Beyond T2 with three-electron density matrices: the pentadienyl anion (C₅H₇⁻) with its H1–C1–C2–C3 dihedral at 100°, (6e, 6o)

The model geometry is planar C2v, with these bond lengths in Å: C1–C2, C4–C5 1.36; C2–C3, C3–C4 1.40; C1–H1, C5–H6 1.08; C1–H2, C5–H7 1.08; C2–H3, C4–H5 1.09; C3–H4 1.09. Angles: C4–C3–C2 124°, C1–C2–C3 128°, H3–C2–C3 116°, H1–C1–C2 122°, H2–C1–C2 122°. Dihedrals: C4–C3–C2–C1 180°, H1–C1–C2–C3 180°. From there the two halves turn rigidly about C1–C2, until the dihedral H1–C1–C2–C3 is 100°. H is the Coulomb Hamiltonian of 6 electrons in the 6 natural orbitals of a singlet CASSCF/6-31G solution, with 16 inner orbitals kept full. This finite model is defined by its integrals in double precision, and its lower bounds say nothing about the continuum.

Orbitals (main atomic weights):
1: σ(C1–C2); C2 2p 40%, C1 2p 25%, C1 2s 20%
2: σ(C1–H1); C1 2p 44%, H1 1s 44%
3: on C1; C1 2p 80%, C2 2p 10%
4: π*(C1–C2, C2–C3); C2 2p 29%, C1 2p 16%, C3 2p 7%, non-valence 31%
5: σ*(C1–H1); H1 1s 42%, C1 2s 23%, C1 2p 22%
6: σ*(C1–C2); C1 2p 35%, C2 2p 22%, C2 2s 21%

The determinant Φ with occupations |222000⟩ lies at −193.1590 hartree. E is H's lowest singlet eigenvalue, in millihartree (mEh) from there, and −E will be called the correlation energy. How much of the gap that the two-electron conditions leave do the four three-electron conditions close, and which of them matter?

Energy bounds are rounded outwards (lower ones down, upper ones up). The gaps and percentages that follow come from the printed numbers.

⟨H⟩ is linear in the one- and two-electron density matrices (the moments), so its minimum under conditions that every state obeys is a lower bound, here certified in interval arithmetic. The minimizing moments are called the optimum. With annihilators a, occupations n = a†a and their total N, ⟨B†B⟩ ≥ 0 for any linear combination B of monomials aa (D), a†a† (Q) or a†a (G). For aaa (T1) or a†aa (T2), the three-electron terms cancel in ⟨B†B + BB†⟩ ≥ 0. The moments are spin-invariant, and obey the sum rules ⟨X(N − 6)⟩ = ⟨XS_z⟩ = 0 for X = 1 or a†a.

Full CI (175 singlet functions) gives a state Ψ with the leading weights |222000⟩ 0.968, |220200⟩ 0.0092, |202020⟩ 0.0049, |121101⟩ 0.0043, |211110⟩ 0.0037, |022002⟩ 0.0024. Ψ proves E ≤ −57.3007 and is numerically exact, so a lower bound's gap to that is its own slack. With two-electron moments alone:
conditions | E ≥ | gap | gap over −E | seconds
DQG | −60.73 | 3.4293 | 6.0% | 0.1
DQG+T1 | −58.079 | 0.7783 | 1.4% | 0.2
DQG+T1+T2 | −57.4292 | 0.1285 | 0.22% | 1.3

T1 and T2 each ask only that a sum of two squares be positive. With three-electron moments as further unknowns, each square can be held positive alone: ⟨B†B⟩ ≥ 0 for B of type aaa (D3) and a†a†a† (Q3), which add up to T1, and a†aa (E3) and a†a†a (F3), which add up to T2. The sum rules, now also with X = a†a†aa, tie the 20 electron triples to the 15 pairs. The unknowns grow from 372 to 3,067, and the new conditions are matrices of these sizes.
operators | size
D3, Q3, spin 1/2 | 70
D3, Q3, spin 3/2 | 20
E3, F3, spin 1/2 | 216
E3, F3, spin 3/2 | 90

Each line below adds some of them to DQG+T1+T2. An eigenvalue is the least value of a condition's mean square over B with coefficients of norm 1, and the last column has those below −10⁻⁵ of the conditions left out, at the optimum found. That optimum is uncertified. Its three-electron moments do not enter ⟨H⟩ and need not be unique, so one violated inequality can sometimes be mended at no cost, even where the whole condition cannot.
added | E ≥ | gap over −E | share of the DQG+T1+T2 gap closed | seconds | eigenvalues
D3 and Q3 | −57.4292 | 0.22% | 0% | 52 | E3 −0.0013, F3 −0.0013
E3 | −57.3129 | 0.021% | 91% | 42 | Q3 −0.00005, F3 −0.00009
F3 | −57.3104 | 0.017% | 92% | 33 | D3 −0.00007, E3 −0.00010
E3 and F3 | −57.3022 | 0.0026% | 99% | 48 | –
all four | −57.3022 | 0.0026% | 99% | 53 | –

With D3 and Q3, the optimum violates F3, for example on orbitals 1 [σ(C1–C2)], 3 [on C1] and 4 [π*(C1–C2, C2–C3)]. Take B₁ = a†₁↑a†₄↑a₃↓ and B₂ = a†₁↑a†₃↑a₄↓.
rounded mean of | Ψ | optimum
B₁†B₁ = (1−n₁↑)n₃↓(1−n₄↑) = n₃↓ − n₁↑n₃↓ − n₃↓n₄↑ + n₁↑n₃↓n₄↑ | 0.004102 | 0.004081
B₂†B₂ = (1−n₁↑)(1−n₃↑)n₄↓ | 0.000137 | 0.000031
B₁†B₂ = −(1−n₁↑)a†₃↑a†₃↓a₄↓a₄↑ | 0.000708 | 0.000373
In the last column the cross term's size exceeds the Cauchy–Schwarz limit √(0.004081×0.000031) = 0.000356. For B = B₁ − 10B₂, ⟨B†B⟩ = 0.004081 + 100×0.000031 − 20×0.000373 = −0.000279, against 0.003642 in Ψ. T2 lets this pass, because the optimum's ⟨BB†⟩ is about 96, which makes up for it. Imposing this 2×2 block alone gains next to nothing.

The optima can be compared with Ψ. In this selection, n with no arrow counts both spins, and S is an orbital's spin.
rounded mean of | Ψ | all four | DQG+T1+T2 | DQG
n₁ | 1.986 | 1.986 | 1.985 | 1.984
n₂ | 1.980 | 1.980 | 1.980 | 1.979
n₃ | 1.969 | 1.969 | 1.969 | 1.965
n₄ | 0.031 | 0.031 | 0.031 | 0.034
n₅ | 0.020 | 0.020 | 0.020 | 0.022
n₆ | 0.015 | 0.015 | 0.015 | 0.016
a†₄↑a†₄↓a₃↓a₃↑ | −0.096 | −0.096 | −0.096 | −0.099
a†₅↑a†₅↓a₂↓a₂↑ | −0.071 | −0.071 | −0.071 | −0.077
a†₆↑a†₆↓a₁↓a₁↑ | −0.050 | −0.050 | −0.050 | −0.056
S₃·S₄ | −0.006 | −0.006 | −0.005 | −0.005

So −57.3022 ≤ E ≤ −57.3007. The three-electron conditions divide the gap by about 0.1285/0.0015 = 86, for 41 times the run time.